The mixture A₃BC in a two-dimensional trap, with Gaussian forces

Three bosons A of mass 1, one particle B of mass 1 and one particle C of mass 3 move in ℝ², each with p²/2m + ½mx² (ħ = ω = 1). A pair at distance r has V = exp(−r²/2.25) for AA, V = −4 exp(−r²/2.25) for AB, V = −exp(−r²/2.25) for AC and V = −2 exp(−r²/2.25) for BC. E is the ground-state energy.

Bounds, including those on the pairs' levels, are rounded outwards (lower ones down, upper ones up). The gap and percentages come from the printed numbers.

The total mass is 3 + 1 + 3 = 7. Post's identity makes H − 1 a sum of pair terms ½wp² + ½kr² + V, with k = mm′/7 and w = (m + m′)²/(7mm′). Bazley's projection certifies their levels.
pair | number | k | w | √(wk) | first order | level ≥
AA | 3 | 1/7 | 4/7 | 0.2857 | 0.2857 + 0.5294 | 0.6758
AB | 3 | 1/7 | 4/7 | 0.2857 | 0.2857 − 2.1176 | −2.6699
AC | 3 | 3/7 | 16/21 | 0.5714 | 0.5714 − 0.6279 | −0.1000
BC | 1 | 3/7 | 16/21 | 0.5714 | 0.5714 − 1.2558 | −0.8342
So E ≥ 1 + 3 × 0.6758 − 3 × 2.6699 − 3 × 0.1000 − 0.8342 = −6.1165.

The internal kinetic energy of A₃ can be reshared, since any normalized mix of pᵢ − P/N, pⱼ − P′/N′ and two species' relative momentum is conjugate to r, with P and P′ their total momenta. A share s from N bosons of total mass M gives like pairs w = 4s/M, and n unlike pairs √w = Σ√(s(N − 1)²/Mn) + √((M + M′)²/7MM′n). A gives 0.08 (was 3/7) to AA, 0.65 (was 1/7) to AB and 0.27 (was 3/7) to AC (0.42 s to optimize).
pair | w, rounded down | √(wk) | first order | level ≥
AA | 0.08 × 4/3 ≥ 0.10666 | 0.1234 | 0.1234 + 0.7225 | 0.5633
AB | [√(0.65 × 4/9) + √(16/63)]² ≥ 1.0845 | 0.3936 | 0.3936 − 1.7981 | −2.2325
AC | [√(0.27 × 4/9) + √(4/21)]² ≥ 0.61284 | 0.5125 | 0.5125 − 0.6530 | −0.1846
BC | 16/21 ≥ 0.76190 | 0.5714 | 0.5714 − 1.2558 | −0.8342
Now E ≥ 1 + 3 × 0.5633 − 3 × 2.2325 − 3 × 0.1846 − 0.8342 = −5.3956.

From above take exp(−½Σar²), with a = 0.096 for AA, 0.58 for AB, 0.64 for AC and 0.78 for BC. A pair has ⟨r²⟩ = R and ⟨exp(−r²/2.25)⟩ = (1 + R/2.25)^(−1), where R is its resistance in a network of conductances a. Modes within A have stiffness 3 × 0.096 + 1 × 0.58 + 1 × 0.64 = 1.508. Energies are rounded up.
pair | R | (1/2)a(1/m + 1/m′) | (1/2)kR | ⟨V⟩ | all such pairs
AA | 2/1.508 ≈ 1.326 | 0.0960 | 0.0948 | 0.6292 | 2.4600
AB | (2/3)/1.508 + 1/2.2947 ≈ 0.8779 | 0.5800 | 0.0628 | −2.8773 | −6.7035
AC | (2/3)/1.508 + 1/2.459 ≈ 0.8488 | 0.4267 | 0.1819 | −0.7260 | −0.3522
BC | 1/1.6928 ≈ 0.59074 | 0.5200 | 0.1266 | −1.5840 | −0.9374
With the centre of mass, E ≤ −4.5331.

So −5.3956 ≤ E ≤ −4.5331. The gap 0.8625 is 6.0% of the trial state's Σ|⟨V⟩| = 14.3, and resharing closed 46% of Post's. Gaussians of the unrounded widths overshoot the reshared levels by totals of 0.6027 for AA, 0.1070 for AB, 0.0045 for AC and 0.0217 for BC, leaving 0.1266 for the trial state's extra kinetic energy and rounding. Attraction wins, as E is below the free 5. Without the trap this state has internal energy −6.678 or less, so some of the atoms bind by themselves.

Changing only AB gives:
V for AB | A's share to AB | Post | reshared | upper
4 exp(−r²/2.25) | 0.14 | 4.928 | 5.038 | 8.248
−2 exp(−r²/2.25) | 0.47 | −1.318 | −0.980 | −0.396
−8 exp(−r²/2.25) | 0.798 | −16.378 | −14.931 | −13.608